Particular solutions in a notched pentagon

The vertices are A(0, 0), B(3, 2), C(2, 3), D(1, 3) and E(1, 2), anticlockwise. Enclose the lowest eigenvalues of the continuum −∇² with hard walls.

Bounds are rounded outwards (lower ones down, upper ones up), and the relative error ε is rounded up.

In polar coordinates about a corner, with θ = 0 on the next side and continuous across the polygon, write [ν] = J_ν(2.68r) sin νθ. If ν is a multiple of 180°/angle, this vanishes on both adjacent sides. The sum u of the terms below solves −∇²u = 2.68²u exactly, and is fitted to be small on the walls. Every fit starts from an accurate finite-element estimate of the level.

corner | angle | terms | r, θ at (1.8, 2.2) | value there
A | 29.74° | 1[6.051] | 2.843, 17.0° | 0.34394
B | 78.69° | 0.92[2.287] + 0.83[4.575] | 1.217, 35.5° | 0.44846
C | 135° | 2.02[4/3] − 0.97[8/3] − 1.32[4] − 1.91[16/3] | 0.8246, 76.0° | 1.20195
D | 90° | −4.38[2] + 0.01[4] | 1.131, 45.0° | −2.13057
E | 206.57° | 1.72[0.871] − 0.29[1.743] − 0.16[2.614] + 1.53[3.486] − 2.17[4.357] + 0.96[5.228] | 0.8246, 130.6° | 1.13289

side | u at its midpoint, corner by corner | proved bound on its size along the side
AB | −0.5289 + 0.2604 + 0.2592 = −0.0093 | 0.018
BC | 0.1094 − 0.7906 + 0.6815 = 0.0003 | 0.012
CD | 0.2850 − 0.2855 = −0.0005 | 0.0068
DE | −0.1669 + 0.1833 − 0.0219 = −0.0055 | 0.011
EA | −0.2991 + 0.5479 − 0.2604 = −0.0116 | 0.012

On the disc of radius 0.7 about (1.8, 2.2), the angular mean of u is 0.9967 J₀(2.68r), whose square integrates to 0.9967²π×0.7²(J₀² + J₁²), with J₀ = 0.2958 and J₁ = 0.5816 at the rim. So ‖u‖ ≥ 0.806. Then ε = (wall maximum)√area/‖u‖ ≤ 0.018√3.5/0.806 ≤ 0.042, and Moler–Payne puts a level between 2.68²/(1 ± ε), in [6.89, 7.50]. It is λ₁, since finite elements prove λ₂ ≥ 14.3. Longer sums, with the wavenumber refitted, give:

terms | relative error ε | lower | upper | time
16 | 0.041 | 6.88 | 7.48 | 0.2 s
24 | 0.0013 | 7.166 | 7.185 | 0.2 s
32 | 0.00018 | 7.1743 | 7.1770 | 0.3 s
40 | 1.7×10⁻⁵ | 7.17548 | 7.17573 | 0.4 s
48 | 2.0×10⁻⁶ | 7.175591 | 7.175621 | 0.5 s

With one corner left out and all 32 terms placed at the others, ε is 0.13 without E (ν = 0.871), 0.026 without C (ν = 4/3), 0.0014 without B (ν = 2.287), 0.00095 without D (ν = 2) and 0.00017 without A (ν = 6.051).

Higher levels are enclosed in the same way, and numbered by finite-element bounds on their neighbours.

level | the one before ≤ | the next ≥ | ε, 48 terms | enclosure
2 | 7.18 | 18.5 | 3.7×10⁻⁶ | 14.50147 to 14.50159
3 | 14.6 | 22.5 | 8.4×10⁻⁶ | 18.81800 to 18.81832
4 | 18.9 | 31.6 | 9.9×10⁻⁶ | 22.89686 to 22.89733